Lowest level of a quantum-well structure with 200 meV barriers

In this cross-section the outer rectangles reach to infinity. The inner columns are 8 and 8 nm wide, and the inner rows, from the top, 6 and 4 nm high.

  1    2    3    4
  5   [6]   7    8
 [9] [10] [11]  12
 13   14   15   16

Brackets mark the well material, with V = 0 and effective mass m = 0.1. Elsewhere V = 200 meV and m = 0.1. Bound the lowest level E of −∇·c∇ + V in the plane, where c = (38.1/m) meV·nm², and its binding energy below the continuum of the quantum wells. Where is the coarse lower bound's slack?

Bounds, including those on the binding energy, are rounded outwards (lower ones down, upper ones up). Gaps and binding energies come from the printed bounds.

In meV and nm, c = 381.0 throughout. Motion along any one column or row costs at least that line's one-dimensional lowest level ε.

line | well widths | ε ≥
column 1, 5, 9, 13 | 4 nm | 77.2
column 2, 6, 10, 14 | 10 nm | 22.8
column 3, 7, 11, 15 | 4 nm | 77.2
column 4, 8, 12, 16 | no well | 200
row 1, 2, 3, 4 | no well | 200
row 5, 6, 7, 8 | 8 nm | 32
row 9, 10, 11, 12 | unbounded | 0
row 13, 14, 15, 16 | no well | 200

The outermost lines put the continuum's edge between 77.212 and 77.213. With ε as the potential along the other axis, and c throughout, the adiabatic bound is E ≥ 42.9 by columns and 40.8 by rows. Hard walls around an 8×10 nm rectangle give E ≤ 381.0×41π²/1600 ≤ 96.4, too high to show binding.

Hersch's method gives each shared border its own number p, and adds p∫ψ² over that border to the energy on one side and −p∫ψ² on the other, which changes nothing in total. Each rectangle then separates into intervals with these Robin coefficients at their ends (c∂ψ/∂n + pψ = 0), and E is at least the lowest rectangle's level. The table gives each interval's two coefficients and its ground state, with rounded constants and coordinates measured within the rectangle, and adds up the exact levels, each rounded down.

rectangle | x ends: ground state | y ends: ground state | level ≥
1 | (open, −202): exp(0.530x) | (−132, open): exp(−0.346y) | 200 − 107.1 − 45.8 = 47.1
2 | (202, 200): sin(0.273x + 0.48) | (−262, open): exp(−0.688y) | 200 + 28.4 − 180.2 = 48.2
3 | (−200, 228): sinh(0.525(8−x) + 1.4) | (−134, open): exp(−0.352y) | 200 − 105.0 − 47.2 = 47.8
4 | (−228, open): exp(−0.598x) | (−80, open): exp(−0.210y) | 200 − 136.5 − 16.8 = 46.7
5 | (open, −206): exp(0.541x) | (−124, 132): sinh(0.325(6−y) + 1.7) | 200 − 111.4 − 40.3 = 48.3
6 | (206, 210): sin(0.276(8−x) + 0.46) | (2, 262): sin(0.215(6−y) + 0.30) | 28.9 + 17.6 = 46.5
7 | (−210, 94): cosh(0.551(8−x) + 0.48) | (−118, 134): sinh(0.309(6−y) + 1.4) | 200 − 115.8 − 36.4 = 47.8
8 | (−94, open): exp(−0.247x) | (−222, 80): cosh(0.583(6−y) + 0.38) | 200 − 23.2 − 129.6 = 47.2
9 | (open, −82): exp(0.215x) | (234, 124): cos(0.412y − 0.98) | −17.7 + 64.6 = 46.9
10 | (82, 84): cos(0.204x − 0.81) | (250, −2): sin(0.286y + 0.41) | 15.9 + 31.0 = 46.9
11 | (−84, 286): sinh(0.212(8−x) + 0.29) | (238, 118): sin(0.410y + 0.58) | −17.2 + 63.8 = 46.6
12 | (−286, open): exp(−0.751x) | (126, 222): cos(0.409y − 0.68) | 200 − 214.7 + 63.8 = 49.1
13 | (open, −56): exp(0.147x) | (open, −234): exp(0.614y) | 200 − 8.3 − 143.8 = 47.9
14 | (56, 52): cos(0.172x − 0.71) | (open, −250): exp(0.656y) | 200 + 11.2 − 164.1 = 47.1
15 | (−52, 206): sinh(0.107(8−x) + 0.20) | (open, −238): exp(0.625y) | 200 − 4.4 − 148.7 = 46.9
16 | (−206, open): exp(−0.541x) | (open, −126): exp(0.331y) | 200 − 111.4 − 41.7 = 46.9

Hence E ≥ 46.5, set by rectangle 6. Subdividing tightens this. Each row below uses the optimal p on its grid for the lower bound, and Rayleigh–Ritz with piecewise biquadratic functions for the upper one. Those end in exponential tails.

parts per inner side | per open side | numbers p | lower | upper | gap/binding | time
1 | 1 | 24 | 46.85 | 49.17 | 7.9% | 10 ms
2 | 2 | 112 | 47.28 | 47.90 | 2.1% | 20 ms
4 | 4 | 480 | 47.57 | 47.74 | 0.58% | 60 ms
8 | 8 | 1984 | 47.677 | 47.719 | 0.14% | 0.2 s
16 | 17 | 8580 | 47.706 | 47.718 | 0.041% | 1.0 s

It binds by 29.494 to 29.507 meV (the table divides by the first), where the adiabatic bound allows 34.4 and the certificate 30.8.

With undivided rectangles, the best p makes all 16 levels equal, and their Lagrange multipliers act as probabilities. On the best trial state the 16 inequalities have a total slack of 47.718 − 46.85 ≈ 0.87. The shares, uncertified, are:

rectangle | multiplier | trial probability | slack
6 | 48.6% | 48.9% | 14.3%
10 | 33.9% | 35.3% | 19.3%
9 | 5.7% | 4.6% | 12.7%
11 | 5.1% | 4.3% | 10.3%
5 | 1.7% | 1.9% | 21.8%
7 | 1.6% | 1.8% | 18.5%
14 | 1.6% | 1.7% | 0.2%
2 | 0.9% | 0.9% | 0.3%
13 | 0.5% | 0.3% | 0.7%
1 | <0.1% | <0.1% | 0.7%
3 | <0.1% | <0.1% | 0.6%
the other five together | 0.4% | 0.3% | 0.6%